Making a bootstrap see the offset charge of a Cooper-pair box with Josephson energy −2 cos φ + 0.5 sin 4φ

An island has H = 4(n − g)² + V in units of e²/2C, with V = −2 cos φ + 0.5 sin 4φ and offset charge g = 0.2. The phase has period 2π, and n = −i d/dφ counts Cooper pairs, with no cut-off. Bound the ground energy E₀.

Bounds, including those on the charging energy, ε and the shift, are rounded outwards (lower ones down, upper ones up). Gaps and percentages come from the printed numbers.

The charging energy is 4n² − 1.6n + 0.16. With u = exp(iφ), n − g has the same commutators as n, so squares alone can't prove more than the ground energy at g = 0. But charges are integers, which makes P = n(n − 1) nonnegative.

Subtracting
  0.2n(n − 1)
leaves the charging energy 3.8n² − 1.4n + 0.16, which is at least 0.031 for all real n. Its offset can only raise the energy, so E₀ ≥ 0.031 + min ε, where ε is the local energy of any exp F under 3.8n² + V. Take
  F = 0.38 cos φ − 0.01 sin 4φ
  ∂F = −0.38 sin φ − 0.04 cos 4φ
  ε = −0.2774 − 0.556 cos φ + 0.27436 cos 2φ + 0.05776 sin 3φ − 0.108 sin 4φ − 0.05776 sin 5φ − 0.00304 cos 8φ
A sum of squares proves ε ≥ −0.84, so E₀ ≥ −0.809. With more harmonics,
  F = 0.46 cos φ − 0.02 cos 2φ − 0.01 sin 4φ
  ε = −0.40812 − 0.18208 cos φ + 0.09804 cos 2φ − 0.00608 sin 2φ − 0.06992 cos 3φ + 0.06992 sin 3φ + 0.00304 cos 4φ − 0.108 sin 4φ − 0.06992 sin 5φ + 0.00608 sin 6φ − 0.00304 cos 8φ
Now ε ≥ −0.69, so E₀ ≥ −0.659.

Level L imposes ⟨O†O⟩ ≥ 0 on products of up to L of V's exponentials, or up to L − 1 and one charge, and ⟨O†PO⟩ ≥ 0 on products of up to L − 1. The duals are checked exactly. The gap is the distance to the best upper bound, relative to the shift E₀(g) − E₀(0) ≈ 0.0983.

L | free moments | lower bound without P | with P | gap | seconds
1 | 18 | −0.748 | −0.731 | 3.8 | 0.03
2 | 62 | −0.4573 | −0.3636 | 0.049 | 0.4
3 | 110 | −0.45714872 | −0.35881242 | 9.5×10⁻⁶ | 3

A trial state with |n| ≤ 30 gives E₀ ≤ −0.35881149. At g = 0, the last bound without P and a similar trial state put E₀(0) in [−0.45714872, −0.45714871], so the shift lies in [0.09833629, 0.09833723]. At level 2 the heaviest term with P is about 1.3 O†PO, with O ≈ i − 0.1iu − 0.2iu⁻¹, rounded to tenths and without any smaller terms.

kept at level 3 (selected cases) | lower bound | part of the full gain
no P | −0.45715 | 0%
only ⟨P⟩ ≥ 0 | −0.43553 | 22.0%
⟨O†PO⟩ with up to one exponential | −0.36339 | 95.4%
everything | −0.35882 | 100%

The last optimum without P has ⟨n⟩ = g and ⟨n(n − 1)⟩ = −0.064, which no integer charge allows.

As the offset varies:

g | E₀, from level 3 and a trial state
0.1 | [−0.4314295, −0.4314287]
0.3 | [−0.2554224, −0.2554213]
0.4 | [−0.1557980, −0.1557970]
0.5 | [−0.1123501, −0.1123494]